Four particles on a line with contact forces, of masses 3, 3, 3 and 1

In the 1D continuum (ħ = 1), four particles with masses 3, 3, 3 and 1 have
H = p₁²/6 + p₂²/6 + p₃²/6 + p₄²/2 − δ(x₁₂) − 6δ(x₁₃) − 3δ(x₁₄) − 6δ(x₂₃) − 3δ(x₂₄) − 2δ(x₃₄).
E is the bottom of the spectrum at zero total momentum, with no exchange symmetry imposed. Here xᵢⱼ = xᵢ − xⱼ.

Final and intermediate bounds are rounded outwards (lower ones down, upper ones up). Percentage gaps come from the printed bounds.

1. Pairs. If the momentum k is conjugate to a separation x, the lowest level of ak² − gδ(x) is −g²/(4a). A sum of such terms is at least the sum of their minima, and repulsions can be dropped. If each particle splits its kinetic energy equally among its pairs, they get a = 1/9, 1/9, 2/9, 1/9, 2/9, 2/9, and E ≥ −(1/(1/9) + 2·36/(1/9) + 2·9/(2/9) + 4/(2/9))/4 = −189.

2. Local energy. The kinks of ψ = exp(−(3/4)(2|x₁₂| + 12|x₁₃| + 3|x₁₄| + 12|x₂₃| + 3|x₂₄| + 2|x₃₄|)) cancel every δ. With the particles in a given order, ψ decays along each gap at a rate that sums the coefficients across it. Let Q = Σ (change of rate at a particle)²/(its mass). With rates in units of 3/4, Hψ/ψ = −(9/32)Q. Up to symmetry the orders are
1234: rates 17, 30, 8; Q = 17²/3 + 13²/3 + 22²/3 + 8² = 378
1243: rates 17, 30, 26; Q = 17²/3 + 13²/3 + 4² + 26²/3 = 394
1324: rates 17, 19, 8; Q = 17²/3 + 2²/3 + 11²/3 + 8² = 202
1342: rates 17, 19, 17; Q = 17²/3 + 2²/3 + 2² + 17²/3 = 198
1423: rates 17, 19, 26; Q = 17²/3 + 2² + 7²/3 + 26²/3 = 342
3124: rates 26, 19, 8; Q = 26²/3 + 7²/3 + 11²/3 + 8² = 346
By Barta's inequality the worst order, 1243, gives E ≥ −(9/32)·394 = −1773/16 ≥ −110.9.

3. The same ψ as a trial state. An order's weight is its relative multiplicity (1 unless marked) over the product of its rates:
Σ weights = 1/4080 + 1/13260 + 1/2584 + 1/5491 + 1/8398 + 1/3952 ≤ 0.0012618,
Σ weights·Q = 378/4080 + 394/13260 + 202/2584 + 198/5491 + 342/8398 + 346/3952 ≥ 0.36486,
so E ≤ −(9/32)·0.36486/0.0012618 ≤ −81.3.

Result: −110.9 ≤ E ≤ −81.3. Relative to the trial state's total binding, 81.3, the gaps are 132% (equal shares) and 36.4% (local energy). Orders equivalent to 1243 hold 6.0% of ψ², and those equivalent to 1324, with the largest weight, hold 30.7%.

The same argument bounds each pair of fragments. Their largest Q add up to one of these values, each shown for one split:
234 and 1: 15²/3 + 1² + 14²/3 = 424/3
124 and 3: 5²/3 + 1²/3 + 6² = 134/3
123 and 4: 14²/3 + 10²/3 + 24²/3 = 872/3
34 and 12: 2²/3 + 2² + 2²/3 + 2²/3 = 8
24 and 13: 3²/3 + 3² + 12²/3 + 12²/3 = 108
So the break-up threshold is at least −(9/32)·(872/3) ≥ −81.8, which is too low for −81.3 to prove binding.

Second case. Four particles with masses 3, 3, 1 and 3 have
H = p₁²/6 + p₂²/6 + p₃²/2 + p₄²/6 − 3δ(x₁₂) − 2δ(x₁₃) − δ(x₁₄) − 2δ(x₂₃) − δ(x₂₄) − 2δ(x₃₄).

1. Pairs. If each particle splits its kinetic energy equally among its pairs, they get a = 1/9, 2/9, 1/9, 2/9, 1/9, 2/9, and E ≥ −(9/(1/9) + 3·4/(2/9) + 2/(1/9))/4 = −38.25.

2. Local energy. The kinks of ψ = exp(−(3/2)(3|x₁₂| + |x₁₃| + |x₁₄| + |x₂₃| + |x₂₄| + |x₃₄|)) cancel every δ. With rates in units of 3/2, Hψ/ψ = −(9/8)Q. Up to symmetry the orders are
1234: rates 5, 4, 3; Q = 5²/3 + 1²/3 + 1² + 3²/3 = 38/3
1243: rates 5, 4, 3; Q = 5²/3 + 1²/3 + 1²/3 + 3² = 18
1324: rates 5, 6, 3; Q = 5²/3 + 1² + 3²/3 + 3²/3 = 46/3
1342: rates 5, 6, 5; Q = 5²/3 + 1² + 1²/3 + 5²/3 = 18
1423: rates 5, 6, 3; Q = 5²/3 + 1²/3 + 3²/3 + 3² = 62/3
3124: rates 3, 6, 3; Q = 3² + 3²/3 + 3²/3 + 3²/3 = 18
By Barta's inequality the worst order, 1423, gives E ≥ −(9/8)·(62/3) = −23.25.

3. The same ψ as a trial state.
Σ weights = 1/60 + 1/60 + 1/90 + 1/150 + 1/90 + 1/54 = 109/1350 ≤ 0.080741,
Σ weights·Q = (38/3)/60 + 18/60 + (46/3)/90 + 18/150 + (62/3)/90 + 18/54 = 307/225 ≥ 1.3644,
so E ≤ −(9/8)·1.3644/0.080741 ≤ −19.01.

Result: −23.25 ≤ E ≤ −19.01. Relative to the trial state's total binding, 19.01, the gaps are 101% (equal shares) and 22.3% (local energy). Orders equivalent to 1423 hold 13.8% of ψ², and those equivalent to 3124, with the largest weight, hold 22.9%.

The same argument bounds each pair of fragments. Their largest Q add up to one of these values, each shown for one split:
234 and 1: 2²/3 + 2² = 16/3
124 and 3: 4²/3 + 4²/3 = 32/3
34 and 12: 1² + 1²/3 + 3²/3 + 3²/3 = 22/3
24 and 13: 1²/3 + 1²/3 + 1²/3 + 1² = 2
So the break-up threshold is at least −(9/8)·(32/3) = −12, and the cluster is bound by at least 7.01.

Third case. Four particles with masses 3, 3, 3 and 1 have
H = p₁²/6 + p₂²/6 + p₃²/6 + p₄²/2 − 2δ(x₁₂) − 3δ(x₁₃) − 2δ(x₁₄) − 3δ(x₂₃) − 2δ(x₂₄) − 4δ(x₃₄).

1. Pairs. If each particle splits its kinetic energy equally among its pairs, they get a = 1/9, 1/9, 2/9, 1/9, 2/9, 2/9, and E ≥ −(4/(1/9) + 2·9/(1/9) + 2·4/(2/9) + 16/(2/9))/4 = −76.5.

2. Local energy. The kinks of ψ = exp(−(3/2)(2|x₁₂| + 3|x₁₃| + |x₁₄| + 3|x₂₃| + |x₂₄| + 2|x₃₄|)) cancel every δ. With rates in units of 3/2, Hψ/ψ = −(9/8)Q. Up to symmetry the orders are
1234: rates 6, 8, 4; Q = 6²/3 + 2²/3 + 4²/3 + 4² = 104/3
1243: rates 6, 8, 8; Q = 6²/3 + 2²/3 + 8²/3 = 104/3
1324: rates 6, 8, 4; Q = 6²/3 + 2²/3 + 4²/3 + 4² = 104/3
1342: rates 6, 8, 6; Q = 6²/3 + 2²/3 + 2² + 6²/3 = 88/3
1423: rates 6, 8, 8; Q = 6²/3 + 2² + 8²/3 = 112/3
3124: rates 8, 8, 4; Q = 8²/3 + 4²/3 + 4² = 128/3
By Barta's inequality the worst order, 3124, gives E ≥ −(9/8)·(128/3) = −48.

3. The same ψ as a trial state.
Σ weights = 1/192 + 1/384 + 1/192 + 1/288 + 1/384 + 1/256 = 53/2304 ≤ 0.023004,
Σ weights·Q = (104/3)/192 + (104/3)/384 + (104/3)/192 + (88/3)/288 + (112/3)/384 + (128/3)/256 = 353/432 ≥ 0.81712,
so E ≤ −(9/8)·0.81712/0.023004 = −25535/639 ≤ −39.96.

Result: −48 ≤ E ≤ −39.96. Relative to the trial state's total binding, 39.96, the gaps are 91.4% (equal shares) and 20.1% (local energy). Orders equivalent to 3124 hold 17.0% of ψ², and those equivalent to 1234, with the joint largest weight, hold 22.6%.

The same argument bounds each pair of fragments. Their largest Q add up to one of these values, each shown for one split:
234 and 1: 5²/3 + 2²/3 + 3² = 56/3
124 and 3: 3²/3 + 1²/3 + 2² = 22/3
123 and 4: 5²/3 + 1²/3 + 6²/3 = 62/3
34 and 12: 2²/3 + 2² + 2²/3 + 2²/3 = 8
So the break-up threshold is at least −(9/8)·(62/3) = −23.25, and the cluster is bound by at least 16.71.